Is there a gap in a qutrit chain with the moves 01 ↔ 20 and 11 ↔ 12?

Each site of an infinite chain has the states |0⟩, |1⟩, |2⟩, and H = Σhᵢ, where hᵢ acts on 2 consecutive sites as P₁ + P₂ + 2P₃, with orthogonal projectors on
P₁: 2|01⟩ − |20⟩
P₂: |11⟩ − |12⟩
P₃: the span of |00⟩, |02⟩
Bound Δ, the infimum of the positive spectrum over all finite defects and domain walls between zero-energy states.

All bounds are rounded outwards (lower ones down, upper ones up). The percentage width comes from the printed bounds, as does the percentage after “at least”, which is rounded down.

The moves conserve the count N(1) + N(2). Up to period 3, the repeating pattern on which no term acts is 2.

Upper bounds. H maps a finite defect in such patterns only to other shapes and positions of it, and any positive level among these is at least Δ. A search of hundreds of defects for low levels gave these examples:
- …222 100010 222… and …222 100200 222… form a closed class, which stays in place. On it 5H = [[34,−2], [−2,41]]. Here the lowest level is (75 − √65)/10 ≤ 6.694.
- …222 10010 222… and …222 10200 222… form a closed class, which stays in place. On it 5H = [[24,−2], [−2,31]]. Here the lowest level is (55 − √65)/10 ≤ 4.694.
- …222 10 222… cannot move. On it H = 2.
- …222 1 222… reaches more than 1000 shapes. Keeping 3, 10, 40, 200, 1000 of them, always adding the narrowest neighbour (widths up to 3, 5, 7, 9, 11), and minimizing ⟨H²⟩/⟨H⟩, which ignores zero modes, gives Δ ≤ 0.260, 0.125, 0.0785, 0.0580, 0.0494.

On 3 sites, h₁+h₂ splits the strings on which it acts into connected classes:
000 (and 1 more with this spectrum): 4
001 020: [[14,−2], [−2,11]]/5, eigenvalues 2, 3
010 200: [[4,−2], [−2,11]]/5, characteristic polynomial 5x² − 15x + 8, eigenvalues (15 − √65)/10, (15 + √65)/10
011 012 201 202 220: [[13,−5,−4,0,0], [−5,13,0,−4,0], [−4,0,10,0,−4], [0,−4,0,22,0], [0,0,−4,0,2]]/10, characteristic polynomial 125x⁵ − 750x⁴ + 1580x³ − 1370x² + 411x − 4, eigenvalues 0.0101, 0.636, 1.16, 1.80, …
021 (and 3 more with this spectrum): 2
101 110 120: [[8,0,−4], [0,5,−5], [−4,−5,7]]/10, characteristic polynomial x(10x² − 20x + 9), eigenvalues 0, (10 − √10)/10, (10 + √10)/10
111 112 121 122: [[2,−1,−1,0], [−1,2,0,−1], [−1,0,1,0], [0,−1,0,1]]/2, characteristic polynomial x(x − 1)(2x² − 4x + 1), eigenvalues 0, (2 − √2)/2, 1, (2 + √2)/2
211 212: [[1,−1], [−1,1]]/2, eigenvalues 0, 1

Lower bounds. Let εₘ be the least nonzero level of m consecutive terms with open ends. Terms more than 1 apart commute, so their products are ≥ 0, and ‖h‖ ≤ 2. Squaring the block and adding its translates, as Knabe did, then gives Δ ≥ (mεₘ − 2)/(m − 1), which no length below makes positive. More flexibly, a semidefinite program makes Σᵢⱼhᵢhⱼ/(m − |i − j|) − γΣhᵢ/m + Y⊗1 − 1⊗Y ≥ 0 on the block, where Y acts on the excited states of m − 1 terms, within each class of strings that they connect. Over all translates Y cancels and only distant products are missing, so H² ≥ γH and Δ ≥ γ.
m | largest matrix | εₘ ≥ | in the class of | unknowns in Y | γ | seconds
2 | 5 | 0.0100 | 011 | 4 | fails (≈ −0.49) | 0.03
3 | 11 | 0.00284 | 1011 | 37 | fails (≈ −0.035) | 0.05
4 | 28 | 0.00284 | 21011 | 239 | 0.00418 | 0.4
5 | 73 | 0.00284 | 221011 | 1574 | 0.0202 | 2
6 | 193 | 0.00284 | 2221011 | – | not run | 0.2

What mattered at m = 5. Each version of that inequality is limited by a worst block state (uncertified), whose products at distance 0, 1, … add up to about the best γ, in units of its energy. With Y = 0 it has ≈0, ≈0, 2, 52, 46% of its energy on successive terms, whereas Y forces equal shares.
version | % of its energy in the leading parts of h | products by distance | γ
Y = 0 | P₁: 54, P₂: 44, P₃: 2 | 1.021, −1.291, 0.025, ≈0, ≈0 | none
no products beyond distance 1 | P₂: 100 | 1.000, −1.176 | none
full | P₂: 100 | 1.0000, −1.0866, 0.0945, 0.0101, 0.0022 | 0.0202

So 0.0202 ≤ Δ ≤ 0.0494, a width of 59% of the upper bound. The level ε₆ ≤ 0.00285, with ≈0, ≈0, ≈0, 2, 52, 46% of its energy on successive terms, lies at least 85% below Δ: the ends put it inside the bulk gap.